He₂³⁺ along a magnetic field of 1.2e9 T

Nuclei of charges 2 and 2 are fixed on the z axis at −0.25 and 0.25, at distances r₁ and r₂ from the electron. In atomic units the nonrelativistic electron has H = ½(p + A)² − 2500 − 2/r₁ − 2/r₂, with A = 2500(−y, x, 0), so B = 5000, and the lowest Landau level is at 0. In the 3D continuum, enclose E, the second level with L_z = −3.

Bounds, including those on constants and percentages, are rounded outwards (lower ones down, upper ones up), as are the least and greatest depths. Gaps and percentages come from the printed numbers.

The Landau level n costs 5000n. Let Vₙ(z) be the attraction's element between levels 0 and n. A unit charge at the origin has V₀ = 50·[(15 − 18ζ² + 12ζ⁴ − 8ζ⁶)g + 30ζ − 16ζ³ + 8ζ⁵]/48, with ζ = 50·|z| and g = √π exp(ζ²) erfc ζ. That peaks at (5/16)√(2500π) ≤ 27.7, where (Vₙ/V₀)² = 1/16, 9/640 and 5/1024 for n = 1, 2, 3, and falls as 1/|z| − 0.0008/|z|³. On n ≥ 1, a computed matrix norm gives 1/r ≤ 0.43n√B, so the attraction uses at most 4·0.43/√5000 ≤ 0.025 of those levels' cost. Completing the square on them puts E between the second levels of the 1D wells V₀ (of all the nuclei) and
  W = V₀ + Y/0.975,  Y = Σ Vₙχₙ over all n ≥ 1.
Freezing z gives χₙ = Vₙ/(5000n), and Schur's test allows the smoothed χₙ = (5000n + ½p_z²)⁻¹Vₙ. The table's Y is summed from unrounded Vₙ.
z | axial attraction | V₀ | V₁ | V₂ | frozen Y | smoothed Y
0 | 16.0 | 15.8 | 0.0977 | 0.0014 | 1.9e-6 | 1.9e-6
0.25 | ∞ | 59.4 | 13.9 | 6.6 | 0.044 | 0.038
0.26 | 204 | 56.8 | 12.1 | 5.3 | 0.033 | 0.030
0.27 | 104 | 51.2 | 8.85 | 3.2 | 0.017 | 0.017
0.29 | 53.7 | 39.8 | 4.13 | 0.96 | 0.0035 | 0.0039
0.33 | 28.4 | 25.9 | 1.06 | 0.11 | 2.3e-4 | 2.6e-4
0.45 | 12.9 | 12.7 | 0.0953 | 0.0021 | 1.8e-6 | 1.9e-6
1.05 | 4.04 | 4.03 | 0.00192 | 2.5e-6 | 7.4e-10 | 7.4e-10

The nodes of u″ = −q²u, q² = 2(depth + ε), count the levels below ε. Take ε = −23.7 with the frozen W's greatest depth in each step, and ε = −14.2 with V₀'s least. Start from u(0) = 0, by symmetry, and carry q and u′/u unrounded.
z | greatest | q | final u′/u | least | q | final u′/u
0 to 0.16 | 25.3 | 1.79 | 6.08 | 15.7 | 1.73 | 6.09
0.16 to 0.19 | 32.6 | 4.22 | 4.68 | 25.1 | 4.67 | 4.59
0.19 to 0.22 | 45.8 | 6.65 | 2.92 | 32.4 | 6.03 | 3.06
0.22 to 0.24 | 57.1 | 8.17 | 1.49 | 45.6 | 7.92 | 1.69
0.24 to 0.26 | 59.5 | 8.46 | 0.0402 | 56.8 | 9.23 | −0.0353
0.26 to 0.28 | 56.9 | 8.15 | −1.30 | 45.2 | 7.87 | −1.29
0.28 to 0.3 | 45.3 | 6.57 | −2.23 | 35.2 | 6.48 | −2.19
0.3 to 0.33 | 35.4 | 4.84 | −3.14 | 25.8 | 4.82 | −3.09
0.33 to 0.38 | 26 | 2.14 | −4.01 | 17.8 | 2.68 | −4.09
0.38 to 0.46 | 18 | 3.38i | −4.54 | 12.1 | 2.05i | −5.56
Beyond 0.46 the depths 12.2 and 0 add a node if u′/u < −4.80 and −5.33. With 0 and 1 nodes in z > 0, −23.7 ≤ E ≤ −14.2.

With fine steps, and χ₁ to χ_N smoothed and used in the trial f(z)(|0⟩ + Σχₙ|n⟩):
N | lower | upper | gap/binding | seconds
0 | −19.2249 | −19.2171 | 0.041% | 0.6
1 | −19.2245 | −19.2223 | 0.011% | 0.6
3 | −19.2245 | −19.2228 | 0.0088% | 0.6
10 | −19.2245 | −19.2229 | 0.0083% | 0.6
Relative gaps use the electron's binding energy at the best upper bound, 19.2229, or about 523 eV. The adiabatic approximation, which keeps V₀ alone, has its level between −19.2184 and −19.2171. So the fine steps account for a gap of at most 0.0068%, and that approximation misses between 0.023% and 0.039% of the binding.

The adiabatic state has ⟨V₀⟩ ≈ 30.5 and √⟨z²⟩ ≈ 0.330 (uncertified), and rms distance from the axis √(8/5000) ≈ 0.0400.

At spacing R the nuclei repel with 4/R:
R | E from | to | total from | to
0.125 | −8.880 | −8.878 | 23.120 | 23.122
0.25 | −13.314 | −13.312 | 2.686 | 2.688
0.375 | −17.182 | −17.180 | −6.516 | −6.513
0.5 | −19.225 | −19.222 | −11.225 | −11.222
0.75 | −20.398 | −20.396 | −15.065 | −15.062
1 | −20.348 | −20.346 | −16.348 | −16.346
2 | −19.534 | −19.532 | −17.534 | −17.532
These points don't bracket a minimum. A lone He⁺ with L_z = −3 has its lowest level between −18.529 and −18.526, below every total here.